The C2–C3 π bond order in phospholide from energy bounds alone

Phospholide, C₄H₄P⁻, is the planar ring P–CH–CH–CH–CH, numbered 1 to 5 in that order. The ring atoms lie on a circle in the yz plane, with z pointing from its centre to P1 and numbers increasing from +z towards +y, and outside bonds are radial. Its bonds, and their symmetric copies, are P1–C2 = 1.77, C2–C3 = 1.41, C3–C4 = 1.41 and C–H = 1.09 Å. Ĥ is the Coulomb Hamiltonian of 6 π electrons (38 more are frozen) in 5 orbitals: π₁² π₂² π₃² of Hartree–Fock (RHF) in cc-pVDZ, and the 2 virtual π combinations closest to the STO-3G space. Its rounded integrals define a finite-basis problem, not the continuum one. Energies are in mEh, with totals counted from E(RHF) = −494.510 Eh. The Fock levels are π₁ −271 (26% each on C3 and C4), π₂ −97 (37% each on C2 and C5), π₃ −58 (55% on P1), π₄ 465 (32% on P1) and π₅ 565 (37% each on C3 and C4). Percentages are uncertified weights of orbitals on atoms and, below, of vectors in excitations i → a of the RHF determinant (only the largest are listed).

ψ is the lowest of 28 ¹A₁ states (in C₂v), and A is the C2–C3 π bond order, ½(u†v + v†u) summed over spin, for their atomic p_x orbitals u and v, averaged over its C₂v images. Operators are projected on these states. Atomic orbitals are the valence STO-3G functions, projected on the active orbitals and Löwdin-orthogonalized. Enclose ⟨A⟩ in ψ from the concavity of the lowest energy of Ĥ + λA, using a sharp floor under the second level and these trial states, found anew at each λ in fixed orbitals: Ritz vectors in the Hartree–Fock determinant's Krylov spaces. Bounds are rounded outwards. Widths are taken from the printed bounds; other table entries, intermediate steps and diagnostics use unrounded values.

As exceptions, the worked example's bounds on ⟨A⟩, its δ, each λ* and ratios quoted in the text come from the printed numbers. The Ritz bound U is rounded up, and Temple's L down.

Shell by shell, RHF gives 2×0.2147 (π₁) + 2×0.2199 (π₂) − 2×0.0857 (π₃) ≈ 0.698. A's spectrum lies between A₋ = −1 and A₊ = 1. With ψ as a trial state, the lowest ¹A₁ level of Ĥ + λ(A − 0.7) obeys E₀(λ) ≤ E₀(0) + λ(⟨A⟩ − 0.7). So ⟨A⟩ is enclosed by a Ritz bound U ≥ E₀(0) and Temple's L = E − σ²/(β − E) ≤ E₀(±λ), where E and σ are a trial state's mean energy and spread. β is the second level (at λ = 0, 72% π₃ → π₄) rounded down, and is proved by an untimed Cholesky factorization after lifting the lowest state. λ is in mEh.

Krylov 4 (4 functions) has U = −40.1101. At λ = 20, L = −40.85597 − 4.8001²/(249 + 40.85597) ≈ −40.9355, so ⟨A⟩ ≥ 0.7 + (−40.9355 + 40.1101)/20 ≈ 0.658. At λ = −20, L = −39.55028 − 4.2140²/(256 + 39.55028) ≈ −39.6104, so ⟨A⟩ ≤ 0.7 + (−40.1101 + 39.6104)/20 ≈ 0.676.
λ | E | σ | β | L | ⟨A⟩
−100 | −39.0600 | 10.4 | 266 | −39.4130 | ≤ 0.694
−50 | −39.0443 | 5.91 | 260 | −39.1612 | ≤ 0.682
−20 | −39.5503 | 4.21 | 256 | −39.6104 | ≤ 0.676
−10 | −39.8075 | 4.01 | 254 | −39.8624 | ≤ 0.676
−5 | −39.9531 | 4.00 | 253 | −40.0078 | ≤ 0.680
0 | −40.1101 | 4.05 | 252 | −40.1664 | –
5 | −40.2788 | 4.16 | 252 | −40.3381 | ≥ 0.654
10 | −40.4592 | 4.32 | 251 | −40.5235 | ≥ 0.658
20 | −40.8560 | 4.80 | 249 | −40.9355 | ≥ 0.658
50 | −42.3461 | 7.05 | 243 | −42.5202 | ≥ 0.651
100 | −45.9289 | 12.0 | 232 | −46.4495 | ≥ 0.636

Summed over excited states, the uncertified curvature −E₀″(0) is χ = 2×0.228²/293 (72% π₃ → π₄) + 2×0.112²/391 (38% π₂ → π₅) + 2×0.144²/852 (17% π₃² → π₅²) + 2×0.0728²/950 (16% π₂² → π₅²) + … ≈ 0.000516. If the uncertainty δ = U − L(0) = 0.0563 and χ stayed constant, ±λ would give a width of 2δ/λ + χλ, which is least, 0.015, at λ* = √(0.1126/0.000516) ≈ 15. Of the actual 0.018, rounding aside, about 63% comes from curvature, 24% from the errors of L and the rest from the error of U. Upper bounds E cannot replace L: doing so at λ = ±0.5 would claim [0.66731, 0.66755], and miss the true 0.66719.

For each trial space, trying round λ in a range set by λ*, the excitation gap and A's spread, and with the width in units of 0.0305, the distance from RHF's 0.6977 to the uncertified true 0.6672:
trial | dimension | ms each | δ | λ* | best λ tried | lower | upper | width
RHF | 1 | <0.1 | 130 | 710 | 200, −500 | −0.2 | A₊ | 39
Krylov 2 | 2 | 0.3 | 10 | 200 | ±200 | 0.52 | 0.77 | 8.2
Krylov 4 | 4 | 0.5 | 0.056 | 15 | ±20 | 0.658 | 0.676 | 0.59
Krylov 6 | 6 | 0.7 | 0.0020 | 2.8 | ±2 | 0.6656 | 0.6687 | 0.10
Krylov 8 | 8 | 0.9 | 4.9×10⁻⁵ | 0.44 | ±0.5 | 0.66695 | 0.66742 | 0.015

From Krylov 4 to Krylov 8, δ shrinks 1100-fold and the width 38-fold. The RHF value, 0.697729, is first excluded by Krylov 4, and Krylov 8 proves that correlation in this space lowers ⟨A⟩ by 0.03030 to 0.03078. Of the uncertified shift, −0.0305, changes of occupation (chiefly π₁ −0.025, π₂ −0.046, π₃ −0.028, π₄ +0.055 and π₅ +0.044) supply −0.0300. The other −0.0005 is off-diagonal, A_pq times the density matrix, with its largest terms from π₃–π₄ (2×0.138×0.00200 ≈ 0.00055), π₁–π₃ (2×0.0398×(−0.00635) ≈ −0.00051) and π₂–π₅ (2×0.119×(−0.00200) ≈ −0.00048).